Borromean windows of AABB and its parts, in exponential wells

Particles move in the three-dimensional continuum at zero total momentum, with H = Σkᵢpᵢ² + gΣxᵢⱼ v(rᵢⱼ), p = −i∇ and v(r) = −exp(−r). Here k = ħ²/2m is 1 for A and 1/3 for B, and x is 1.5 for AA, 1 for AB and 0 for BB. Like particles are bosons. For AAB, ABB and AABB, numbered as written, bound the critical g above which H has negative spectrum. Which can be bound while none of their parts is?

Bounds are rounded outwards (lower ones down, upper ones up), which can only narrow a proved window. The table's ratios come from the printed bounds, and are also rounded outwards.

Counting nodes at zero energy shows that p² + gv first binds at g₀ ∈ [1.4457, 1.4458]. So a pair binds at g₀(kᵢ + kⱼ)/x, which is in [1.927, 1.928] for AA and [1.927, 1.928] for AB.
If the kinetic energy T is at least Σaᵢⱼpᵢⱼ², with each pᵢⱼ conjugate to rᵢⱼ, then H ≥ 0 for g ≤ g₀ min(a/x). The naive shares (kᵢ + kⱼ)/(number of bodies − 1) drop each pair's overall motion, and Hall and Post's (kᵢ + kⱼ)(mᵢ + mⱼ)/Σm do not. Better still, take a simplex with squared edges Dᵢⱼ, put (Dⱼₗ − Dᵢₗ)/2Dᵢⱼ of each spectator's pₗ into pᵢⱼ, match T whenever pᵢ = −pⱼ and the rest vanish, and tune D until a is nearly proportional to x. Shares and their equations are exact rationals, used unrounded, and decimals of a/x are rounded down. In the other direction, a trial state has negative energy above g = ⟨T⟩/⟨−Σxv⟩.

AAB. For AA and AB, the naive a/x = (2/3, 2/3) gives 0.963, and Hall and Post's (8/15, 16/15) gives only 0.771. Edges D₁₂ = 36 and D₁₃ = 29 give p₁₂ = (p₁ − p₂)/2 and p₁₃ = (p₁ − p₃)/2 − (7/58)p₂. Matching needs
a₁₂ + (648/841) a₁₃ = 2
(1/4) a₁₂ + (962/841) a₁₃ = 4/3
so T = (53/40) p₁₂² + (841/960) (p₁₃² + p₂₃²). Now a/x ≥ (0.8833, 0.8760), and nothing binds up to 1.266. A Gaussian with ⟨r²⟩ ≈ (17.1, 14.0) has ⟨T⟩ ≤ 0.4570 and ⟨Σxv⟩ ≤ −0.2376, so its energy is negative from g = 1.924.

ABB. For AB, the naive a/x = 2/3 gives 0.963, and Hall and Post's 16/21 gives 1.101. Edges D₁₂ = 21 and D₂₃ = 23 give p₁₂ = (p₁ − p₂)/2 + (1/21)p₃ and p₂₃ = (p₂ − p₃)/2. Matching needs
1.2046 a₁₂ + (1/4) a₂₃ ≈ 1.333
0.5998 a₁₂ + a₂₃ ≈ 0.6667
so T ≈ 1.106 (p₁₂² + p₁₃²) + 0.003225 p₂₃². Now a/x ≥ 1.106, and nothing binds up to 1.598. A Gaussian with ⟨r²⟩ ≈ (15.1, 16.5) has ⟨T⟩ ≤ 0.3309 and ⟨Σxv⟩ ≤ −0.1366, so its energy is negative from g = 2.423.

AABB. For AA and AB, the naive a/x = (4/9, 4/9) gives 0.642, and Hall and Post's (1/3, 2/3) gives only 0.481. Edges D₁₂ = 72, D₁₃ = 64 and D₃₄ = 61 give p₁₂ = (p₁ − p₂)/2, p₁₃ = (p₁ − p₃)/2 − (1/16)p₂ − (3/128)p₄ and p₃₄ = (p₃ − p₄)/2. Matching needs
a₁₂ + (81/64) a₁₃ = 2
(1/4) a₁₂ + 1.4669 a₁₃ + (1/4) a₃₄ ≈ 1.333
0.9084 a₁₃ + a₃₄ ≈ 0.6667
so T ≈ 1.086 p₁₂² + 0.7220 (p₁₃² + p₁₄² + p₂₃² + p₂₄²) + 0.01080 p₃₄². Now a/x ≥ (0.7241, 0.7219), and nothing binds up to 1.043. A Gaussian with ⟨r²⟩ ≈ (16.3, 14.7, 14.1) has ⟨T⟩ ≤ 0.5945 and ⟨Σxv⟩ ≤ −0.3752, so its energy is negative from g = 1.585.

Sums of correlated Gaussians (their number and time in brackets) give upper bounds. The last column is the critical g relative to the g at which one of the cluster's pairs first binds, so it is at most 1.
cluster | critical g ≥ | ≤, small basis | ≤, large basis | ratio
AAB | 1.266 | 1.539 (8, 0.1 s) | 1.527 (32, 1.2 s) | [0.656, 0.793]
ABB | 1.598 | 1.832 (8, 0.1 s) | 1.820 (32, 1.2 s) | [0.828, 0.945]
AABB | 1.043 | 1.331 (10, 0.5 s) | 1.326 (48, 13 s) | [0.540, 0.689]
AAB is bound with no bound part for 1.527 < g ≤ 1.927. ABB is bound with no bound part for 1.820 < g ≤ 1.927. AABB has negative spectrum before any pair does, but AAB is only excluded up to 1.266, so which of them binds first is undecided.